Exactly solvable pieces for the SU(3) Heisenberg model on a bond-depleted face-centred cubic lattice, J = (3/4, 1)

SU(3) spins, each with three colours, sit on an infinite face-centred cubic lattice with 1/3 of its bonds removed. Its 3D cell has three sites (A1 to A3), and A2(0,−1,0) is A2 shifted by (0,−1,0) cells. Each cell's twelve bonds form two symmetry classes:
class 1, J₁ = 3/4: A1–A2, A1–A2(0,−1,0), A1–A3(−1,0,1), A1–A3(0,−1,1), A2–A3, A2–A3(−1,0,0) (making a connected net)
class 2, J₂ = 1: A1–A1(0,1,0), A1–A1(1,−1,0), A2–A2(1,0,0), A2–A2(0,1,0), A3–A3(1,0,0), A3–A3(1,−1,0) (making sheets)
H = Σ J Pᵢⱼ counts each bond once, and Pᵢⱼ swaps two sites' colours. Bound the ground-state energy per site, e.

Decimal bounds are rounded outwards (lower ones down, upper ones up). Gaps and percentages come from the printed numbers.

Let pₖ be the mean of ⟨P⟩ over class k. The classes have 2 and 2 bonds per site, so e = (3/2)p₁ + 2p₂. An operator inequality on a small piece, averaged over its symmetry copies, constrains p₁ and p₂ in any state. Minimizing e under such constraints gives a lower bound. A piece's sites are numbered as listed. The sum C of all swaps within a set equals Σ (column − row) over the boxes of its Young diagram, which has at most three rows, and subsets' diagrams combine by the Littlewood–Richardson rule. Diagrams are given by row lengths, in the order of the C terms.

Single bonds allow −1 ≤ p₁, p₂ ≤ 1, so e ≥ −7/2, with the optimum p = (−1, −1).

Stars.
(a) On the four-arm star {A1, A1(0,1,0), A1(0,−1,0), A1(1,−1,0), A1(−1,1,0)}, P₁₂+P₁₃+P₁₄+P₁₅ = C(1…5) − C(2…5) has minimum −2, at [2,2,1] [2,2] (C = −2, 0) and [3,1,1] [3,1] (C = 0, 2), and next −1, at [4,1] [4] (C = 5, 6). Its four bonds of class 2 give 4p₂ ≥ −2, which the last optimum's −4 violates.
(b) On the eight-arm star {A1, A2, A1(0,1,0), A1(0,−1,0), A2(0,−1,0), A1(1,−1,0), A1(−1,1,0), A3(−1,0,1), A3(0,−1,1)}, P₁₂+P₁₃+P₁₄+P₁₅+P₁₆+P₁₇+P₁₈+P₁₉ = C(1…9) − C(2…9) has minimum −2, at [4,4,1] [4,4] (C = 6, 8), [5,3,1] [5,3] (C = 8, 10), [6,2,1] [6,2] (C = 12, 14) and others, and next −1. Its bonds 1–2, 1–5, 1–8, 1–9 (class 1) and 1–3, 1–4, 1–6, 1–7 (class 2) give 4p₁ + 4p₂ ≥ −2, which the last optimum's −8 violates.
By (a) and (b), e = (1/8)(4p₂) + (3/8)(4p₁ + 4p₂) ≥ −1/4 − 3/4 = −1, now at p = (0, −1/2).

Simplices gain nothing, as p = (0, −1/2) still satisfies the one inequality kept for these pieces: 2p₁ + p₂ ≥ −3, from equal weights on the triangle {A1, A2, A1(0,1,0)}.

Complete multipartite pieces.
(c) On the square {A1, A2, A1(0,1,0), A2(0,−1,0)} (opposite corners first), P₁₃+P₁₄+P₂₃+P₂₄ = C(1…4) − C(3,4) − C(1,2) has minimum −2, at [2,1,1] [2] [1,1] (C = −2, 1, −1) and [2,2] [2] [2] (C = 0, 1, 1), up to swapping like groups of sites, and next 0, for example at [2,1,1] [1,1] [1,1] (C = −2, −1, −1). Its bonds 1–4, 2–3 (class 1) and 1–3, 2–4 (class 2) give 2p₁ + 2p₂ ≥ −2, which the last optimum's −1 satisfies.
They gain nothing, as p = (0, −1/2) still satisfies both inequalities kept for these pieces. The other is 4p₂ ≥ −2, from equal weights on the square {A1, A1(1,0,0), A1(0,1,0), A1(1,−1,0)} (opposite corners first).

Pieces with weighted inner bonds gain nothing, as p = (0, −1/2) still satisfies all 19 inequalities kept for these pieces, which aren't listed here.

Trial states give upper bounds.
A group of n sites, antisymmetrized in n colours, has P = −1 inside. Between groups of n and m sites with s colours in common, ⟨P⟩ = s/(nm).
Colour {A1, A2, A2(0,−1,0)} with 1,2,3 and {A3, A1(0,1,−1), A3(−1,1,0)} with 1,2,3, and repeat by (1,0,0), (1,−2,0) and (0,0,1). Then p₁ = (4 × (−1) + 8 × 1/3)/12 = −1/9 and p₂ = (2 × (−1) + 10 × 1/3)/12 = 1/9, so e ≤ 1/18 < 0.0556.
Random colours have e = 7/6, and the trial state gains 10/9 on that.

Each row keeps the pieces above it, except in the last column. Gaps run from the exact fractions above to the 1/18 of the trial state, relative to that gain.
pieces added | inequalities kept for these pieces (the strongest for each left side) | e ≥ | gap | e ≥ from these and single bonds
single bonds | 4 | −3.5000 | 320% | −3.5000
stars | 7 | −1.0000 | 95% | −1.0000
simplices | 1 | −1.0000 | 95% | −3.5000
complete multipartite pieces | 2 | −1.0000 | 95% | −1.7500
pieces with weighted inner bonds | 19 | −1.0000 | 95% | −2.0000
The last column also rests on:
  4p₁ + 4p₂ ≥ −4, from weights 2 (3–4, 3–5) and 1 (1–2, 1–3, 1–4, 1–5) on the 5-site piece {A1, A1(1,−1,0), A2, A1(0,1,0), A2(0,−1,0)}
  for complete multipartite pieces, e = (3/4)(2p₁ + 2p₂) + (1/8)(4p₂) ≥ −3/2 − 1/4 = −7/4
  for pieces with weighted inner bonds, e = (1/2)p₂ + (3/8)(4p₁ + 4p₂) ≥ −1/2 − 3/2 = −2
Of the inequalities kept in all rows together, 23 aren't printed above, as no bound in the table needs them.

So −1.0000 ≤ e ≤ 0.0556. The trial state leaves slack 22/9 in (a) and 2 in (b). Multiplied by 1/8 and 3/8, that is 29% and 71% of the gap of 19/18. With e ≤ 1/18, single bonds and the lettered inequalities force p₁ ≤ 0.704; −0.500 ≤ p₂ ≤ 0.778.

With unweighted pieces alone, the bound depends on the number of colours as follows:
colours | inequalities that decide | e ≥
2 | 4p₂ ≥ −1 (four-arm star); 2p₁ + p₂ ≥ 0 (triangle) | −5/16
3 | 4p₂ ≥ −2 (four-arm star); 4p₁ + 4p₂ ≥ −2 (eight-arm star) | −1
4 | 4p₂ ≥ −3 (four-arm star); 4p₁ + 4p₂ ≥ −3 (eight-arm star) | −3/2
5 | p₂ ≥ −1 (bond); 4p₁ + 4p₂ ≥ −4 (eight-arm star) | −2
6 | p₂ ≥ −1 (bond); 4p₁ + 4p₂ ≥ −5 (eight-arm star) | −19/8
8 | p₂ ≥ −1 (bond); 4p₁ + 4p₂ ≥ −7 (eight-arm star) | −25/8